Delsarte–Yudin bounds for 92 particles on the sphere S⁵ with the inverse-cube repulsion 1/r³

N = 92 classical particles lie on the unit sphere in ℝ⁶, and r is the chord between two. The energy E sums 1/r³ over all 4186 pairs, and E₀ is its minimum.

Bounds are rounded outwards (lower ones down, upper ones up). Gaps come from the printed bounds.

With t = x·y = 1 − r²/2, a pair has f(t) = 1/(2 − 2t)^(3/2). The zonal polynomials of S⁵ are P₁ = t, P₂ = (6t² − 1)/5, P₃ = (8t³ − 3t)/5, P₄ = (80t⁴ − 48t² + 3)/35, P₅ = (24t⁵ − 20t³ + 3t)/7, P₆ = (112t⁶ − 120t⁴ + 30t² − 1)/21, P₇ = (128t⁷ − 168t⁵ + 60t³ − 5t)/15, … By the addition theorem, each structure factor S_k = 1 + (1/46) Σ_pairs P_k(t) is a sum of squares. For h = Σ c_k P_k,
E = 4232 c₀ − 46 h(1) + Σ_pairs (f − h) + 46 Σ_(k≥1) c_k S_k,
so E₀ ≥ 4232 c₀ − 46 h(1) if h ≤ f and c₁, c₂, … ≥ 0.

Where should h touch f? The uniform moments are ⟨t^j⟩ = 0, 1/6, 0, 1/16, 0, 1/32, 0, … If S₁ to S_m vanished, a particle's 91 partners would have Σ t^j = 92⟨t^j⟩ − 1 = −1, 43/3, −1, 19/4, −1, 15/8, −1, … up to j = m. Rule m, the Gauss or Radau quadrature for these sums, puts w partners at each root t of a polynomial. As f's derivatives are nonnegative, its Hermite interpolant there is an h ≤ f. Each has c_k ≥ 0, and proves E₀ ≥ 46 Σ w f. The last column is the rule's own 1 + Σ w P_(m+1)(t), which no real configuration can make negative. All entries are calculated from the unrounded t and w.
m | polynomial | t (w) | f(t) | lower bound | S_(m+1)
1 | 91t + 1 | −0.011 (91) | 0.3478 | 1455 | −17
2 | (t + 1)(27t − 4) | −1 (12.61), 4/27 (78.39) | 0.1250, 0.4497 | 1694 | −18
3 | 51t² + 3t − 8 | −0.427 (43.39), 0.368 (47.61) | 0.2075, 0.7032 | 1954 | −5.6
4 | (t + 1)(32t² − 5t − 4) | −1 (3.02), −0.284 (50.69), 0.440 (37.29) | 0.1250, 0.2430, 0.8441 | 2031.9 | −5.1
5 | 104t³ + 24t² − 33t − 3 | −0.650 (16.45), −0.087 (47.28), 0.507 (27.28) | 0.1667, 0.3118, 1.022 | 2086.1 | −0.88
6 | (t + 1)(200t³ + 24t² − 60t − 3) | −1 (0.58), −0.587 (19.6), −0.049 (45.04), 0.517 (25.77) | 0.1250, 0.1768, 0.3289, 1.052 | 2091.91 | 1.7
At m = 7, 60t⁴ + 140t³ + 6t² − 42t − 3 has a root outside (−1, 1). Rule 6 has S₈ = 4.3, S₉ = −0.87, S₁₀ = −0.17, S₁₁ = 1.0, S₁₂ = 1.9.

For an explicit h of degree 6, round the nodes to −1, −0.6, −0.6, 0, 0, 0.5, 0.5 (doubled where h is tangent). Calculated unrounded and shown to 4 decimals, f's divided differences are
order 0: 0.125, 0.1747, 0.1747, 0.3536, 0.3536, 1, 1
order 1: 0.1242, 0.1638, 0.2981, 0.5303, 1.2929, 3
order 2: 0.0989, 0.2239, 0.387, 1.5251, 3.4142
order 3: 0.125, 0.272, 1.0346, 3.7782
order 4: 0.1469, 0.6933, 2.4941
order 5: 0.3643, 1.6371
order 6: 0.8486
h = 0.125 + 0.1242(t + 1) + 0.0989(t + 1)(t + 0.6) + 0.125(t + 1)(t + 0.6)² + 0.1469(t + 1)(t + 0.6)²t + 0.3643(t + 1)(t + 0.6)²t² + 0.8486(t + 1)(t + 0.6)²t²(t − 0.5)
= 0.3536 + 0.5303t + 0.5815t² + 0.6601t³ + 1.3387t⁴ + 1.8068t⁵ + 0.8486t⁶
= 0.5607 + 1.1167 P₁ + 1.4191 P₂ + 1.3536 P₃ + 0.9834 P₄ + 0.527 P₅ + 0.1591 P₆.
Here f − h = (t + 1)(t + 0.6)²t²(t − 0.5)² f⁽⁷⁾(ξ)/5040 ≥ 0, h(1) = 6.1196 and E₀ ≥ 2091.

Rule 6 violates S₉ ≥ 0. Linear programs go further, with h ≤ f proved in interval arithmetic.
degree | k > 6 held at S_k ≈ 0 | nearest shells t (w) with w ≥ 0.01, uncertified | lower bound | next S_k ≤ −0.002 (k ≤ 22) | seconds
9 | 9 | −0.567 (19.7), −0.044 (44.43), 0.518 (25.62) | 2092.32 | S₁₀ = −0.99 | 0.09
10 | 9, 10 | −0.412 (13.02), −0.024 (41.25), 0.52 (25.26) | 2093.08 | S₁₇ = −0.010 | 0.1
17 | 9, 10, 17 | −0.411 (12.99), −0.024 (41.24), 0.52 (25.26) | 2093.08 | – | 0.09

The best of 1000 numerical descents has, numerically, 13 kinds of site, with t from −0.967 to 0.613. Its verified energy gives 2093.08 ≤ E₀ ≤ 2101.57. Random positions average 2842.5, so the correlation energy (the amount that the upper bound saves) is 740.9. Relative to the correlation energy, the gap is 87% at degree 1, 55% at 2, 20% at 3, 9.4% at 4, 2.1% at 5, 1.3% at 6, 1.2% at 9, 1.1% at 10 and 1.1% at 17.

Of the remaining gap of 8.49, Σ (f − h) supplies 55.0% (all shares are uncertified, and from unrounded values). Here the trial's pairs are assigned to the relaxed optimum's nearest shell in t:
r | partners, relaxed | partners, trial | share of gap
0.980 | 25.3 | 26.96 | 48.8%
1.431 | 41.2 | 41.3 | 5.0%
1.680 | 13.0 | 10.43 | 0.1%
1.825 | 11.2 | 11.76 | 0.2%
2.000 | 0.34 | 0.54 | 0.9%
The S_k supply 45.0%, with 3.0% from those that the next table leaves out. Forbidding P_k at degree 17 adds the last column to the relative gap. A 0 means zero within the solvers' tolerance.
k | c_k | relaxed S_k | trial S_k | share of gap | loss
1 | 1.12 | 0 | 6.6×10⁻⁶ | under 0.1% | 174%
2 | 1.43 | 0 | 0.00064 | 0.5% | 77%
4 | 0.993 | 0 | 0.0067 | 3.6% | 17%
5 | 0.519 | 0 | 0.033 | 9.2% | 6.8%
6 | 0.151 | 0 | 0.25 | 20.5% | 0.42%
7 | 0 | 2.1 | 2.1 | 0% | 0
8 | 0 | 3.4 | 2.6 | 0% | 0
9 | 0.0260 | 0 | 0.20 | 2.9% | 0.11%
10 | 0.0266 | 0 | 0.37 | 5.3% | 0.10%

No slack term can exceed the gap, so a ground state has every r ≥ 0.42 (by interval bounds on the last f − h; the trial's least is 0.879) and S₁ ≤ 8.49/(46c₁) ≤ 0.17, or |Σx| ≤ 4.0.